Relaxation rate of a facilitated spin chain

In equilibrium the sites of an infinite chain independently hold 0 or 1, with probabilities 1/4 and 3/4. Site i is redrawn at rate 1 if at least one of the sets {i − 1, i + 1}, {i − 1, i + 3} and {i + 1, i + 2, i + 3} holds only 1's, and is frozen otherwise. Bound the generator's gap Δ.

All bounds are rounded outwards (lower ones down, upper ones up). The percentage width comes from the printed bounds, as does the percentage after “at least”, which is rounded down.

Minus the generator is H = Σhᵢ, where hᵢ = g(1 − average over site i), and the rate g depends on the context, which is written with a dot for that site. A site with 111 on its right is always mobile, so that string can spread to free any site, and only constants are invariant.

On 2 free sites (in parentheses) between fixed ones, the nonzero blocks of H are
0(00,01,10,11)111 (and 2 more with this spectrum): [[3,−3,0,0], [−1,4,0,−3], [0,0,3,−3], [0,−1,−1,2]]/4, eigenvalues 0, 1/2, 1, 3/2
0(01,10,11)110 (and 3 more with this spectrum): [[3,0,−3], [0,3,−3], [−1,−1,2]]/4, eigenvalues 0, 3/4, 5/4
0(10,11)001 (and 6 more with this spectrum): [[3,−3], [−1,1]]/4, eigenvalues 0, 1
1(00,01,10,11)111: [[6,−3,−3,0], [−1,4,0,−3], [−1,0,4,−3], [0,−1,−1,2]]/4, eigenvalues 0, 1 (×2), 2

On 3 free sites, the slowest blocks of H are
0(000,001,010,011,100,101,110,111)111: [[3,−3,0,0,0,0,0,0], [−1,4,0,−3,0,0,0,0], [0,0,3,−3,0,0,0,0], [0,−1,−1,5,0,0,0,−3], [0,0,0,0,6,−3,−3,0], [0,0,0,0,−1,4,0,−3], [0,0,0,0,−1,0,4,−3], [0,0,0,−1,0,−1,−1,3]]/4, characteristic polynomial x(x − 1)²(256x⁵ − 1536x⁴ + 3392x³ − 3360x² + 1449x − 216), eigenvalues 0, 0.323, 0.566, 1 (×2), 1.23, …
1(000,001,010,011,100,101,110,111)110: [[3,0,0,0,−3,0,0,0], [0,6,0,−3,0,−3,0,0], [0,0,6,−3,0,0,−3,0], [0,−1,−1,5,0,0,0,−3], [−1,0,0,0,4,0,−3,0], [0,−1,0,0,0,4,0,−3], [0,0,−1,0,−1,0,5,−3], [0,0,0,−1,0,−1,−1,3]]/4, characteristic polynomial x(x − 1)(2x − 3)(128x⁵ − 832x⁴ + 2008x³ − 2216x² + 1098x − 189), eigenvalues 0, 0.363, 0.812, 1, 1.18, …

Upper bounds. A test function Σₓe^(ikx)uₓ gives Δ ≤ f/S, its Dirichlet form over its variance, per site. Below, [w] is 1 where the string w occurs and 0 elsewhere. For u = [000000] at k = 0, f sums probability × rate × |change|² over one direction of each move that contributes: 00000(1→0)111 81/262144 × 1/4 × 1. S is the Fourier sum of the covariances at all distances, and both come from unrounded values. The best few distinct bounds from each length of string, with k the best multiple of π/2 or π/3 for each u:
u | mean | covariance at distance 0, 1, … | k | S | f | Δ ≤
[0] | 1/4 | 3/16 | 0 | 3/16 | 621/4096 | 207/256
[00] | 1/16 | 15/256, 3/256 | 0 | 21/256 | 189/4096 | 9/16
[01] | 3/16 | 39/256, −9/256 | π | 57/256 | 189/1024 | 63/76
[000] | 1/64 | 63/4096, 15/4096, 3/4096 | 0 | 99/4096 | 189/16384 | 21/44
[101] | 9/64 | 495/4096, −81/4096, 27/4096 | π | 711/4096 | 2295/16384 | 255/316
[0000] | 1/256 | 255/65536, 63/65536, 15/65536, 3/65536 | 0 | 417/65536 | 81/65536 | 27/139
[00000] | 1/1024 | 0.000976, 0.000243, 0.0000601, 0.0000143, … | 0 | 1695/1048576 | 81/262144 | 108/565
[000000] | 1/4096 | 0.000244, 0.0000610, 0.0000152, 3.76×10⁻⁶, … | 0 | 6813/16777216 | 81/1048576 | 144/757
Optimizing u on 2, 3, 7, 9 sites (2, 4, 64, 256 parameters, 0.3 s) gives Δ ≤ 0.554, 0.427, 0.125, 0.112 at k = 0.

Lower bounds. Let εₘ be the least nonzero level of m consecutive terms with the worst fixed boundary. Terms more than 3 apart commute, so their products are ≥ 0, and ‖h‖ ≤ 1. Squaring the block and adding its translates, as Knabe did, then gives Δ ≥ (mεₘ − 3²)/(m − 3), which no length below makes positive. More flexibly, a semidefinite program makes Σᵢⱼhᵢhⱼ/(m − |i − j|) − γΣhᵢ/m + Y⊗1 − 1⊗Y ≥ 0 on the block, where Y acts on the excited states of m − 1 terms, within each class of strings that they connect. Over all translates Y cancels and only distant products are missing, so H² ≥ γH and Δ ≥ γ.
m | largest matrix | εₘ ≥ | that boundary | unknowns in Y | γ | seconds
4 | 16 | 0.2238 | 0…111 | 206 | fails (≈ −0.14) | 0.1
5 | 32 | 0.1737 | 0…111 | 960 | 0.0709 | 0.7
6 | 64 | 0.1476 | 0…111 | 4125 | 0.0818 | 14
7 | 128 | 0.1323 | 0…111 | – | not run | 0.1
8 | 256 | 0.1226 | 0…111 | – | not run | 0.4

What mattered at m = 5. Each version of that inequality is limited by a worst block state (uncertified), whose products at distance 0, 1, … add up to about the best γ, in units of its energy. With Y = 0 it has 38, 24, 6, 19, 13% of its energy on successive terms, whereas Y forces equal shares.
version | % of its energy in the leading contexts | products by distance | γ
Y = 0 | 0·111: 62, 1·111: 15, 1·110: 13, 1·011: 8, the rest: 2 | 1.000, −0.312, −0.210, −0.952, 0.005 | none
no products beyond distance 3 | 0·111: 34, 1·011: 31, 1·001: 21, 1·110: 7, the rest: 7 | 1.000, −0.534, 0.027, −0.513 | none
full | 0·111: 77, 1·011: 7, 1·111: 6, 1·001: 5, the rest: 5 | 1.0000, −0.5031, −0.0638, −0.3799, 0.0178 | 0.0709

So 0.0818 ≤ Δ ≤ 0.112, a width of 27% of the upper bound. The level ε₈ exceeds Δ by at least 9.4%.